7 + 2 + 2 unequal charges on the sphere S² with the long-range repulsion −r

11 classical particles lie on the unit sphere in ℝ³: 7 of kind A with charge q = 1, 2 of kind B with charge q = 4 and 2 of kind C with charge q = 6. A pair at chord distance r has the energy qq′ times −r. Enclose the lowest total energy E₀.

Bounds are rounded outwards (lower ones down, upper ones up). Unless stated otherwise, gaps come from the printed bounds.

With t = x·y = 1 − r²/2, two unit charges have f(t) = −(2 − 2t)^(1/2). The zonal polynomials of S² are P₁ = t, P₂ = (3t² − 1)/2, P₃ = (5t³ − 3t)/2, P₄ = (35t⁴ − 30t² + 3)/8, … By the addition theorem, Σ_ij z_i z_j P_k(t_ij) ≥ 0 for any weights z.

First take z = q. Then any h = Σ c_k P_k ≤ f with c₁, c₂, … ≥ 0 gives E₀ ≥ [729c₀ − 111h(1)]/2, as Σq = 27 and Σq² = 111. That is the Delsarte–Yudin problem for M = 243/37 ≈ 6.568 equal particles. If their low multipoles vanished, a particle's partners would have Σ t^j = M⟨t^j⟩ − 1, with the uniform average ⟨t^j⟩, that is −1, 1.1892, −1, 0.3135, … The best h of degree m touches f at the nodes t of their Gauss or Radau rule, with weights w, and proves 55.5 Σ w f. The table uses the unrounded t and w.
m | t (w) | f(t) | lower bound
1 | −0.180 (5.57) | −1.536 | −474.62
2 | −1 (1.18), 0.041 (4.39) | −2.000, −1.385 | −468.21
3 | −0.864 (1.55), 0.085 (4.01) | −1.931, −1.353 | −467.81

A single h touches f at the same t for all pairs, whatever their charges. Instead give pairs of the kinds a and b their own h_ab = c_ab + Σ G_k[a, b] P_k ≤ f. If the matrices G_k are positive semidefinite, each multipole term T_k = ½ Σ_ij q_i q_j G_k[a_i, a_j] P_k(t_ij) is nonnegative, and E is a constant plus Σ_pairs qq′(f − h_ab) + Σ T_k. A certificate of degree 3, checked in interval arithmetic, is
h_AA = −1.35056 + 0.7858 P₁ + 0.1695 P₂ + 0.0726 P₃
h_AB = −1.35066 + 0.7578 P₁ + 0.1335 P₂ + 0.0301 P₃
h_AC = −1.36081 + 0.7312 P₁ + 0.1069 P₂ + 0.0149 P₃
h_BB = −1.36191 + 0.7309 P₁ + 0.1053 P₂ + 0.0125 P₃
h_BC = −1.37291 + 0.7052 P₁ + 0.0843 P₂ + 0.0062 P₃
h_CC = −1.38495 + 0.6805 P₁ + 0.0675 P₂ + 0.0031 P₃
The G_k pass an exact positivity test, with determinants 6.2×10⁻⁹, 2.5×10⁻¹⁰, 2.6×10⁻¹¹. The constant is qq′c_ab for each pair, less ½q² Σ_k G_k[a, a] for each particle:
E₀ ≥ 21 × (−1.35056) + 56 × (−1.35066) + 84 × (−1.36081) + 16 × (−1.36191) + 96 × (−1.37291) + 36 × (−1.38495) − 3.5 × 1.0279 − 16 × 0.8487 − 36 × 0.7511 = −465.97133.

Semidefinite programs give the best certificates. The middle columns are the dual optimum's nearest shell with at least 0.05 partners, as t (partners), and are uncertified.
degree | A around A | A around B | A around C | B around B | B around C | C around C | lower bound | seconds
1 | 0.098 (6) | −0.021 (7) | −0.134 (7) | −0.155 (1) | −0.283 (2) | −0.426 (1) | −473.65 | 0.07
2 | 0.464 (5.94) | 0.278 (5.14) | 0.073 (4.63) | 0.058 (0.58) | −0.175 (2) | −0.394 (1) | −467.02 | 0.1
3 | 0.709 (3.7) | 0.376 (4.29) | 0.043 (5.5) | 0.09 (0.84) | −0.157 (1.68) | −0.37 (1) | −465.955 | 0.2
4 | 0.738 (3.64) | 0.326 (4.86) | 0.155 (3.79) | 0.052 (0.5) | −0.139 (1.81) | −0.326 (1) | −465.725 | 0.2
5 | 0.77 (3.24) | 0.392 (3.97) | 0.159 (3.53) | 0.079 (0.54) | −0.138 (1.8) | −0.31 (1) | −465.598 | 0.2
9 | 0.796 (2.84) | 0.411 (3.77) | 0.165 (2.79) | 0.094 (0.14) | −0.117 (1.97) | −0.308 (1) | −465.5532 | 0.5
16 | 0.796 (2.85) | 0.411 (3.76) | 0.165 (2.79) | 0.094 (0.14) | −0.117 (1.97) | −0.308 (1) | −465.5532 | 0.98

The best of 800 numerical descents (point group Cs) has its nearest pairs in these ranges (up to four in a row).
pairs | t (partners) | energy of all such pairs
A around A | 0.83 to 0.74 (2.57), 0.6 to 0.55 (1.14), 0.33 to 0.29 (1.14), −0.03 (0.57) | −20.09416
A around B | 0.47 to 0.41 (3), 0.16 (1), −0.15 to −0.25 (3) | −72.78055
A around C | 0.21 (2), −0.24 (0.5), −0.41 (1), −0.7 (1) | −140.68818
B around B | −0.94 (1) | −31.52320
B around C | −0.1 (2) | −142.54309
C around C | −0.29 (1) | −57.86077
So −465.5532 ≤ E₀ ≤ −465.4899. Relative to the correlation energy (the 53.49 saved over random positions), the gap is 4.3% with a single h of degree 3, and with matrices 15% at degree 1, 2.9% at 2, 0.87% at 3, 0.44% at 4, 0.20% at 5, 0.12% at 9 and 0.12% at 16.

From unrounded values, the last gap comes from T₄ (31%), T₅ (21%), T₆ (12%), T₇ (11%) and other terms, each no larger (25% in all). In the degree-16 certificate, the top eigenvectors of G₁, G₂, …, times the charges, weight a C 5.51, 3.48, 0.65, −1.31, −1.28 times as much as an A, against the charge ratio 6.